Which of these steps are valid? Checking proposed lower bounds for the ³P° energy of Co²³⁺

In Co²³⁺, N = 4 electrons move around a fixed nucleus of charge Z = 27. In atomic units their nonrelativistic Hamiltonian is H = Σ h_i + Σ 1/r_ij, with h = −½∇² − Z/r and the second sum over the 6 pairs. We bound E, the lowest energy with total spin S = 1, orbital angular momentum L = 1 and odd parity, in the continuum and not just in a basis set. H conserves those and the z components of S and L, so we fix them all. States and levels of H always mean those of this sector. Working is shown rounded, but the final bounds have been verified in interval arithmetic from the exact integrals. Bounds on E are rounded outwards, and other bounds may be too. Some working uses unrounded values, so its last digits may not match, and a number printed as zero may only be small.

Shells and pairs
The levels of h are −Z²/2n², which is −364.5 for the K shell (1s) and −91.125 for the L shell (2s and 2p). Call everything orthogonal to them external, or X. There h ≥ −Z²/18 = −40.50. The lowest occupation of the shells is K²L², with a one-electron energy of −(5/4)Z² = −911.25. Its only ³P° term comes from the configuration 1s² 2s 2p. Call it Φ. Here are the hydrogenic pair states, with the mean number of pairs that Φ has in each.
pair | number | ⟨r₁₂⟩ | ⟨1/r₁₂⟩
1s² ¹S | 1 | 0.08102 | 16.88
1s2s ¹S | 1/2 | 0.2285 | 6.259
1s2s ³S | 3/2 | 0.2319 | 5.074
1s2p ¹P° | 1/2 | 0.1892 | 7.016
1s2p ³P° | 3/2 | 0.1993 | 6.095
2s2p ³P° | 1 | 0.3299 | 3.586

The upper bound
Summed over the pairs, the repulsion is 16.88 + (1/2)·6.259 + (3/2)·5.074 + (1/2)·7.016 + (3/2)·6.095 + 3.586 = 43.85, so the hydrogenic state has the energy −867.40. With Z − q in place of Z in its orbitals, it has −(5/4)(Z² − q²) + 1.624(Z − q). That is least at q = 0.650, and gives E ≤ −867.92. Hydrogenic orbitals with the separate charges 26.7 for 1s, 25.8 for 2s and 25 for 2p, made orthogonal in order of n, give E ≤ −868.28.

A valid lower bound to start from
Bazley's inequality says that 1/r₁₂ ≥ Π(Π r₁₂ Π)⁻¹Π for any projector Π on pair states. For each pair we may choose Π according to where the other electrons are, since that commutes with everything that acts on the pair. Take Π to project on the KK, KL or LL pair states, whichever makes the number of K electrons 2. The resulting Hamiltonian conserves the occupation of the shells. With two K electrons, each pair within the K and L shells keeps a repulsion of 1/⟨r₁₂⟩. All other pairs keep nothing.

Φ keeps a repulsion of 12.34 + (1/2)·4.376 + (3/2)·4.312 + (1/2)·5.286 + (3/2)·5.017 + 3.032 = 34.20, which gives an energy of −877.05. Each other occupation that occurs in the sector has a floor under its energy.
occupation | one-electron energy ≥ | lowest term | repulsion kept | floor
K²LX | −860.62 | 1s² 2s ²S | 21.00 | −839.63
K²X² | −810.00 | 1s² ¹S | 12.34 | −797.66
Of the remaining occupations that symmetry doesn't rule out, KL³ has the lowest floor, −637.88.
So −877.06 ≤ E ≤ −868.28. Here, as exercises, are some proposals for other steps that a proof might take. We set them knowing the answers, and any of them may be wrong on purpose. An operator inequality has to hold in every state, so one test function can refute it, but only an argument can confirm it.

Proposal 1
Suppose that an outer electron feels the screening potential 2.1/(r + 0.056). Make its levels exactly solvable, with 2.1/(r + 0.056) ≥ 0.84/r − 0.028/r².
Check: Multiplied by r²(r + 0.056), this says that 1.26r² − 0.0190r + 0.00157 ≥ 0. That needs 0.0190 to be at most 2√(1.26·0.00157) = 0.0889. So the step is valid. The last term lowers (l + ½)² by 0.056, to 2.19 for l = 1. So the 2p level is at least −(27 − 0.84)²/2(0.5 + √2.19)², or −87.2.

Proposal 2
Bound the repulsion from above by the kinetic energy, so as to control a term of the wrong sign. For triplet pairs such as 2s2p ³P°, use 1/r₁₂ ≤ 0.03(−½∇₁² − ½∇₂²) + 3.1.
Check: In that state the two sides are 3.59 and 8.57. The pair's kinetic energy is that of its centre of mass, which can be as small as we like, plus −∇² in the relative position. A triplet's relative motion has odd angular momentum, at least l = 1. So we need the lowest such level of the hydrogenic operator −0.03∇² − 1/r, which is −1/(16·0.03) = −2.08, to be at least −3.1. The step is valid.

Proposal 3
Use Onsager's inequality, Σ 1/r_ij ≥ Σ (w∗σ)(r_i) − ½∫σ(w∗σ) − Nw(0)/2 for any charge σ, with w(r) = (1 − exp(−r/0.11))/r.
Check: This w is at most 1/r. The argument also needs the w-energy of the electrons minus σ to be nonnegative, so the Fourier transform of w must be nonnegative. Its transform is 4π/k² − 4π/(k² + 1/0.11²). So the step is valid. Its last term costs 4·9.09/2 = 18.2, where the whole repulsion of Φ is 43.9.

Proposal 4
Keep part of the repulsion in all the other pair states too. With ψ = 1s2p ³P°, V = 1/r₁₂ and Q = 1 − |ψ⟩⟨ψ|, use V ≥ 4.12|ψ⟩⟨ψ| + 0.4QVQ.
Check: Bazley's loss Δ = 6.095 − 1/0.1993 = 1.08 is a Schur complement: it is what the coupling QVψ costs when all of QVQ is there to resist it. With only 0.6 of QVQ left, the cost is Δ/0.6 = 1.80, and it is reached by f = [1 + c(r₁₂ − ⟨r₁₂⟩)]ψ with c = 1/(0.6⟨r₁₂⟩) = 8.36. So ψ can keep up to 4.299, and the step is valid.

Proposal 5
Use a mean field. Let σ be 2/3 of the spherically averaged density of Φ, and U its potential. Since Coulomb energies are positive, Σ 1/r_ij ≥ Σ U(r_i) − ½∫σU.
Check: The whole density has the classical energy J = 67.1. So in Φ the right side has the mean (2·2/3 − 4/9)J = 59.6, and the left side 43.9. So the step is false. The positive quantity includes each electron's energy with itself, which is infinite for a point. Onsager's repair spreads each electron over a sphere of radius a, averages U over it, and subtracts N/2a.

Proposal 6
Let the pair state ψ = 1s² ¹S keep more, at the price of an attraction in every other pair state: 1/r₁₂ ≥ 15.3|ψ⟩⟨ψ| − κ(1 − |ψ⟩⟨ψ|), with κ = 100.
Check: This gives up 16.88 − 15.3 = 1.57 in ψ. Test it on f = [1 + c(r₁₂ − ⟨r₁₂⟩)]ψ, which keeps the electrons further apart and has ⟨ψ|f⟩ = 1. With u = ⟨r₁₂⟩⟨1/r₁₂⟩ − 1 = 0.367, its repulsion is ⟨1/r₁₂⟩ − 2cu + c²u⟨r₁₂⟩, and its weight outside ψ is c² times the variance of r₁₂, which is 0.00167. At the worst c, 1.87, we find that ψ must give up at least 0.367²/(0.367·0.0810 + 100·0.00167) = 0.687. The step passes that test, but a test is no proof. For a sufficient condition, the Schur complement shows that it is enough to give up 1/(1/Δ + κ/σ²), where Δ = ⟨1/r₁₂⟩ − 1/⟨r₁₂⟩ = 4.53 and σ² = 201 is the variance of 1/r₁₂. That comes to 1.39, so the step is valid.